Two-photon Rabi model with a Stark term: bounds on ⟨a†a⟩

A doublet (σz = ±1, σ₊ = σ₋† = |↑⟩⟨↓|) couples to an untruncated oscillator a. In units of a's quantum,
H = a†a + 0.25σz − 0.25σz a†a + 0.25(a² + a†²)(σ₊ + σ₋).
Enclose ⟨a†a⟩ in the lowest of the states that H connects to |0,↓⟩ (no quanta).

Bounds are rounded outwards (lower ones down, upper ones up), and pivots are rounded down. Widths come from the printed numbers.

a²σ₊ annihilates |0,↓⟩, and a†²σ₊ and a†²σ₋ alternately generate |0,↓⟩, |2,↑⟩, |4,↓⟩, |6,↑⟩, |8,↓⟩, …. In this chain d(n) = ⟨n|H|n⟩ and β(n) = ⟨n−1|H|n⟩², counting sites from 0.
|4j,↓⟩: d(2j) = 4j − 0.25 + 0.25(4j) = 5j − 0.25, β(2j) = 0.0625(4j)(4j−1).
|4j+2,↑⟩: d(2j+1) = (4j+2) + 0.25 − 0.25(4j+2) = 3j + 1.75, β(2j+1) = 0.0625(4j+2)(4j+1).
Thus d = −0.25, 1.75, 4.75, 4.75, 9.75, 7.75, 14.75, 10.75, … and β = 0, 0.125, 0.75, 1.875, 3.5, 5.625, 8.25, 11.375, ….

The lowest state is a trial state for H + εa†a, whose lowest level therefore obeys E(ε) ≤ E(0) + ε⟨a†a⟩. So E(0) is needed from above, and E(±ε) from below. The state ψ = (100, −19, 3, −1) has Σψ² = 10371 and Σdψ² = −2500 + 631.75 + 42.75 + 4.75 = −1820.75, and the links subtract 2(1900√0.125 + 57√0.75 + 3√1.875) ≥ 1450.4, so ⟨H⟩ ≤ (−1820.75 − 1450.4)/10371 ≤ −0.3154. Its own value of a†a, (722 + 36 + 6)/10371 ≈ 0.0737, is no bound.

For ε = 0.05, d(2j) = 5.2j − 0.25 and d(2j+1) = 3.2j + 1.85. For any weight q > 0, a link can lower the energy by at most qψ(n)² + (β/q)ψ(n−1)², by a completed square. So H ≥ diag R, with R(n) = d(n) − q(n) − β(n+1)/q(n+1) and q(0) = 0. The weights q(2j) = 0.5(4j) and q(2j+1) = 0.5(4j+2) give
R(2j) = 5.2j − 0.25 − 0.5(4j) − 0.125(4j+1) = 2.7j − 0.375,
R(2j+1) = 3.2j + 1.85 − 0.5(4j+2) − 0.125(4j+3) = 0.7j + 0.475.
Beyond site 3, R(n) ≥ R(5) = 1.875 ≥ x = −0.3124, so there the pivots of H − x, eliminated inwards by p(n) = d(n) − x − β(n+1)/p(n+1), are at least q(n). From q(4) = 4, rounding down:
p(3): 5.3624 − 3.5/4 → 4.4874
p(2): 5.2624 − 1.875/4.4874 → 4.8445
p(1): 2.1624 − 0.75/4.8445 → 2.0075
p(0): 0.0624 − 0.125/2.0075 → 0.0001
All are positive, so E(0.05) ≥ −0.3124.

For ε = −0.05, d(2j) = 4.8j − 0.25 and d(2j+1) = 2.8j + 1.65. The same q gives R(2j) = 2.3j − 0.375 and R(2j+1) = 0.3j + 0.275. Beyond site 3, R(n) ≥ R(5) = 0.875 ≥ x = −0.3196, and from q(4) = 4:
p(3): 4.7696 − 3.5/4 → 3.8946
p(2): 4.8696 − 1.875/3.8946 → 4.3881
p(1): 1.9696 − 0.75/4.3881 → 1.7986
p(0): 0.0696 − 0.125/1.7986 → 0.0001
So E(−0.05) ≥ −0.3196.

Hence ⟨a†a⟩ ≥ (−0.3124 + 0.3154)/0.05 = 0.06 and ⟨a†a⟩ ≤ (−0.3154 + 0.3196)/0.05 = 0.084. With more digits in the energies, and ⟨a†a⟩ ≈ 0.0717 as the scale:
last site kept | ε | lower | upper | width/⟨a†a⟩
1 | ±0.1 | −0.06 | 0.23 | 4.0
1 | ±0.01 | −1.22 | 1.38 | 36
1 | ±0.001 | −12.9 | 13.1 | 363
3 | ±0.1 | 0.063 | 0.083 | 0.28
3 | ±0.01 | 0.062 | 0.082 | 0.28
3 | ±0.001 | −0.02 | 0.17 | 2.6
8 | ±0.1 | 0.064 | 0.081 | 0.24
8 | ±0.01 | 0.0709 | 0.0726 | 0.024
8 | ±0.001 | 0.07164 | 0.07181 | 0.0024

The curvature −E″(0) ≈ 0.16 adds about 0.16|ε| to the width at small ε, while errors in the energies are divided by |ε|. From the row with last site 8 and ε = ±0.001, 0.07164 ≤ ⟨a†a⟩ ≤ 0.07181.